Lu¹⁶⁺ with a weaker or stronger exclusion principle

The lutetium ion Lu¹⁶⁺ has 55 electrons and a fixed nucleus, with H = Σᵢ(−½∇ᵢ² − 71/rᵢ) + W (continuum, nonrelativistic, atomic units), where W sums 1/rᵢⱼ over 1485 pairs. Suppose that the electrons were fermions with g spin states: g = 2 is the real case, and g = 55 has the same lowest energy as bosons. Bound the lowest energy E(g) for g = 1, 2, 3, 5, 8 and 55.

Bounds on energies and on their ratios are rounded outwards (lower ones down, upper ones up). Gaps and percentages come from the printed numbers.

Without W, shell n holds gn² particles at −2520.5/n²:

g | shell populations | Σ 1/(2n²) | E(g) ≥
1 | 1, 4, 9, 16, 25 | 5/2 | −12603
2 | 2, 8, 18, 27 | 123/32 | −19377
3 | 3, 12, 27, 13 | 157/32 | −24733
5 | 5, 20, 30 | 20/3 | −33607
8 | 8, 32, 15 | 53/6 | −44529
55 | 55 | 55/2 | −138628

Smearing the 55 electrons to Gaussians of width s lowers their repulsion, and their difference from a screening charge (charges q shaped like exp(−r²/a²)) has a positive Coulomb energy. Dropping that square gives Onsager's inequality W ≥ Σᵢu(rᵢ) − D, with u(r) = maxₛ[Σq erf(r/√(a² + s²))/r − 1/(√(2π)s)] and D = ΣΣqq′/√(π(a² + a′²)). That leaves independent electrons, whose lowest levels we add up. This holds for every g, with g(2l + 1) places in each level of −½∇² − 71/r + u.

For g = 1, (q, a) = (2.1, 0.036), (7.3, 0.11), (16.8, 0.28), (28.3, 0.72) gives D ≤ 2946.03 and, per electron, the lower bounds 1s −2303.31, 2s −446.21, 2p³ −439.08, 3s −136.45, 3p³ −132.23, 3d⁵ −123.86, 4s −48.83, 4p³ −46.52, 4d⁵ −41.99, 4f⁷ −35.53, 5s −19.96, 5p³ −18.78, 5d⁵ −16.53, 5f⁷ −13.42, 6s −10.21, 5g⁸ −9.67, so E(1) ≥ −6206.71 − 2946.03 ≥ −9153. Hartree–Fock for 1s 2s 2p³ 3s 3p³ 3d⁵ 4s 4p³ 4d⁵ 4f⁷ 5s 5p³ 5d⁵ 5f⁷ 5g⁵ 6s 6p³ gives E(1) ≤ −9031.

For g = 2, (q, a) = (1.7, 0.021), (6.2, 0.06), (16.5, 0.16), (30.3, 0.44) gives D ≤ 4694.72 (the unrounded sum of self-energies near 54.9, 256, 679, 832 and cross terms near 187, 196, 132, 676, 477, 1205) and, per electron, the lower bounds 1s² −2185.58, 2s² −371.54, 2p⁶ −357.45, 3s² −95.75, 3p⁶ −89.05, 3d¹⁰ −76.26, 4s² −30.15, 4p⁶ −27.30, 4d¹⁰ −22.02, 4f⁹ −15.02, so E(2) ≥ −9326.82 − 4694.72 ≥ −14022. Hartree–Fock for [Kr] 4d¹⁰ 4f⁹ gives E(2) ≤ −13764.

For g = 3, (q, a) = (2.4, 0.018), (9.3, 0.06), (25.7, 0.18), (17.5, 0.48) gives D ≤ 6097.61 and, per electron, the lower bounds 1s³ −2092.52, 2s³ −321.43, 2p⁹ −301.71, 3s³ −74.94, 3p⁹ −66.82, 3d¹⁵ −51.63, 4s³ −24.85, 4p⁹ −22.00, 4d −17.07, so E(3) ≥ −11847.51 − 6097.61 ≥ −17946. Hartree–Fock for 1s³ 2s³ 2p⁹ 3s³ 3p⁹ 3d¹⁵ 4s³ 4p⁹ 4d gives E(3) ≤ −17568.

For g = 5, (q, a) = (3, 0.015), (5.5, 0.041), (14.6, 0.081), (31.5, 0.25) gives D ≤ 8363.57 and, per electron, the lower bounds 1s⁵ −1954.40, 2s⁵ −260.88, 2p¹⁵ −232.65, 3s⁵ −54.36, 3p¹⁵ −45.46, 3d¹⁰ −30.35, so E(5) ≥ −15823.35 − 8363.57 ≥ −24187. Hartree–Fock for 1s⁵ 2s⁵ 2p¹⁵ 3s⁵ 3p¹⁵ 3d¹⁰ gives E(5) ≤ −23607.

For g = 8, (q, a) = (3.8, 0.013), (5, 0.03), (27.6, 0.082), (18.4, 0.28) gives D ≤ 11442.74 and, per electron, the lower bounds 1s⁸ −1788.57, 2s⁸ −198.90, 2p²⁴ −162.25, 3s⁸ −43.87, 3p⁷ −35.12, so E(8) ≥ −20390.56 − 11442.74 ≥ −31834. Hartree–Fock for 1s⁸ 2s⁸ 2p²⁴ 3s⁸ 3p⁷ gives E(8) ≤ −30974.

For g = 55, (q, a) = (2.1, 0.0067), (14.5, 0.014), (27.1, 0.026), (11.2, 0.049) gives D ≤ 48471.35 (the unrounded sum of self-energies near 263, 5991, 11269, 1021 and cross terms near 2214, 2392, 537, 15015, 3596, 6174) and, per electron, the lower bounds 1s⁵⁵ −675.23, so E(55) ≥ −37137.65 − 48471.35 ≥ −85609. Hartree–Fock for 1s⁵⁵ gives E(55) ≤ −81729. By hand, 55 copies of exp(−ζr) with ζ = 71 − 5 × 54/16 = 54.125 give −55ζ²/2 ≤ −80561.

Each gap, split by evaluating the steps in the determinant, against its exchange and self-interaction energy X (uncertified):

g | gap | gap/upper bound's size | smearing loss | dropped square | the rest | X | gap/X
1 | 122 | 1.4% | 44 | 76 | 2 | 213 | 0.57
2 | 258 | 1.9% | 112 | 143 | 3 | 271 | 0.95
3 | 378 | 2.2% | 168 | 207 | 3 | 309 | 1.2
5 | 580 | 2.5% | 258 | 317 | 5 | 367 | 1.6
8 | 860 | 2.8% | 375 | 478 | 7 | 432 | 2.0
55 | 3880 | 4.7% | 1513 | 2333 | 34 | 884 | 4.4

Thomas–Fermi theory would make E proportional to g^(2/3), which ratios of the bounds can test.

g | (g/2)^(2/3) | E(g)/E(2), certified | that scaling is
1 | 0.630 | 0.644 to 0.665 | too small
3 | 1.310 | 1.252 to 1.304 | too large
5 | 1.842 | 1.683 to 1.758 | too large
8 | 2.520 | 2.208 to 2.313 | too large
55 | 9.111 | 5.828 to 6.220 | too large

So the exclusion principle costs Lu¹⁶⁺ between 67707 and 71845 hartree.